Effective mass along ∇y from the ground state's density, in an orthorhombic lattice with space group Pcc2

In the infinite continuum, H = −∇² + (∇²√ρ)/√ρ has ground state √ρ, where

ρ = 1 + 0.1 C₁ + 0.1 C₂ + 0.7 C₃ + 0.25 C₄
C₁ = cos x
C₂ = cos y
C₃ = sin x sin y cos z
C₄ = sin 2x sin y sin z

The coordinates are the phases of the reciprocal basis vectors, in which ∇² = ∂x² + 1.5∂y² + 2∂z². For small k along ∇y the lowest band is φ|k|². Bound φ = m/m*, which is also a mean-field condensate's superfluid fraction at this density.

Bounds are rounded outwards (lower ones down, upper ones up). Percentages come from the printed numbers.

For periodic u, the state √ρ exp(iκ(y + u)) has energy κ²J, where J = ⟨ρ|∇(y + u)|²⟩ is a mean over the cell. The best u is exact to order κ², so φ = min J/1.5. Subdividing the cell proves 0.27 ≤ ρ ≤ 1.73, so φ ≥ 0.27. By Cauchy–Schwarz, any conserved current also gives a lower bound. A uniform one gives φ ≥ 1/⟨1/ρ⟩ ≥ 0.90, and straight streamlines (Leggett) the mean of each line's harmonic mean, φ ≥ 0.91. At fixed y, ρ averages to 1 + 0.1 cos y, so the best u(y) gives the harmonic mean of that, φ ≤ 0.995.

Any u has a residual r = ∇·ρ∇(y + u), and correcting it would lower J by exactly ⟨r (−∇·ρ∇)⁻¹ r⟩. Replacing ρ there by its extremes puts the minimum between J − R/0.27 and J − R/1.73, where R = ⟨r (−∇²)⁻¹ r⟩. These 19 waves are needed, with −∇²f = tf:

wave | t | mean square
f₁ = sin y | 1.5 | 1/2
f₂ = sin x cos y cos z | 4.5 | 1/8
f₃ = sin 2x cos y sin z | 7.5 | 1/8
f₄ = cos x sin y | 2.5 | 1/4
f₅ = sin x cos z | 3 | 1/4
f₆ = sin x cos y sin z | 4.5 | 1/8
f₇ = sin 2x sin z | 6 | 1/4
f₈ = sin 2y | 6 | 1/2
f₉ = sin 2x cos y cos z | 7.5 | 1/8
f₁₀ = sin x cos 2y cos z | 9 | 1/8
f₁₁ = cos 2x sin 2y | 10 | 1/4
f₁₂ = sin 2x cos 2y sin z | 12 | 1/8
f₁₃ = sin 3x cos y sin z | 12.5 | 1/8
f₁₄ = sin 2y cos 2z | 14 | 1/4
f₁₅ = cos x sin 2y sin 2z | 15 | 1/8
f₁₆ = cos 2x sin 2y cos 2z | 18 | 1/8
f₁₇ = cos 4x sin 2y | 22 | 1/4
f₁₈ = cos 3x sin 2y sin 2z | 23 | 1/8
f₁₉ = cos 4x sin 2y cos 2z | 30 | 1/8

∇y·∇C₁ = 0, ∇y·∇C₂ = −1.5 f₁, ∇y·∇C₃ = 1.5 f₂ and ∇y·∇C₄ = 1.5 f₃. So u = 0 has r = −0.15 f₁ + 1.05 f₂ + 0.375 f₃ and R = 0.15²×(1/2)/1.5 + 1.05²×(1/8)/4.5 + 0.375²×(1/8)/7.5 ≈ 0.04047, giving 0.900 ≤ φ ≤ 0.985, which gains nothing from below. Next vary u in f₁, f₂ and f₃.

−∇·(C₁∇f₁) = (3/2) f₄
−∇·(C₂∇f₁) = (3/2) f₈
−∇·(C₃∇f₁) = −(3/2) f₁₀
−∇·(C₄∇f₁) = −(3/2) f₁₂
−∇·(C₁∇f₂) = (11/4) f₉
−∇·(C₂∇f₂) = (3/2) f₅ + 3 f₁₀
−∇·(C₃∇f₂) = (3/8) f₈ − (5/8) f₁₁ + (7/8) f₁₄ − (9/8) f₁₆
−∇·(C₄∇f₂) = (3/4) f₁₅ − (5/4) f₁₈
−∇·(C₁∇f₃) = (11/4) f₆ + (19/4) f₁₃
−∇·(C₂∇f₃) = 3 f₇ + (9/2) f₁₂
−∇·(C₃∇f₃) = (9/8) f₁₅ − (13/8) f₁₈
−∇·(C₄∇f₃) = (3/8) f₈ − (7/8) f₁₄ − (11/8) f₁₇ + (15/8) f₁₉

With coefficients c₁, c₂ and c₃, J = 1.5 + 0.15 c₁ − 0.2625 c₂ − 0.09375 c₃ + 0.75 c₁² + 0.5625 c₂² + 0.9375 c₃². Near its minimum, u = −0.1 f₁ + 0.23 f₂ + 0.05 f₃ has J ≈ 1.45954 and
r = 0.015 f₂ + 0.015 f₄ − 0.0345 f₅ − 0.01375 f₆ − 0.015 f₇ − 0.0500625 f₈ − 0.06325 f₉ − 0.174 f₁₀ + 0.100625 f₁₁ − 0.06 f₁₂ − 0.02375 f₁₃ − 0.1299375 f₁₄ − 0.0825 f₁₅ + 0.181125 f₁₆ + 0.0171875 f₁₇ + 0.12875 f₁₈ − 0.0234375 f₁₉.
Then R ≈ 0.00182 (its largest parts being 23% from f₁₀, 17% from f₁₄ and 14% from f₁₁), so 0.9685 ≤ φ ≤ 0.9724. The best u has the symmetry of ∇y·∇ρ, and all such waves up to a cutoff give:

symmetrized waves in u | J/1.5 ≤ | φ ≥ | φ ≤ | width/(1 − φ) | time
13 with t ≤ 7.5 | 0.9728 | 0.9691 | 0.9722 | 11% | 1 ms
30 with t ≤ 13.5 | 0.9723 | 0.9702 | 0.9720 | 6.3% | 3 ms
66 with t ≤ 23 | 0.97165 | 0.97147 | 0.97162 | 0.53% | 2 ms
147 with t ≤ 39 | 0.971596 | 0.971564 | 0.971591 | 0.095% | 4 ms
326 with t ≤ 66 | 0.9715850 | 0.9715830 | 0.9715847 | 0.0060% | 12 ms

So 1.0292463 ≤ m*/m ≤ 1.0292482. Second order in ρ − 1 gives 1 − 0.04047/1.5, which is provably too high, by about 5.1% of 1 − φ. Along ∇x, φ lies in [0.9760, 0.9761], so that direction is lighter. Along ∇z, φ lies in [0.9687, 0.9688], so that direction is heavier.

Changing the modulation gives:

ρ | second order | certified φ
1 + 0.05 C₁ + 0.05 C₂ + 0.35 C₃ + 0.125 C₄ | 0.9933 | [0.9931, 0.9932]
1 + 0.1 C₂ + 0.7 C₃ + 0.25 C₄ | 0.9730 | [0.9716, 0.9717]
1 + 0.1 C₁ + 0.7 C₃ + 0.25 C₄ | 0.9780 | [0.9769, 0.9770]
1 + 0.1 C₁ + 0.1 C₂ + 0.25 C₄ | 0.9934 | [0.9933, 0.9934]
1 + 0.1 C₁ + 0.1 C₂ + 0.7 C₃ | 0.9746 | [0.9733, 0.9734]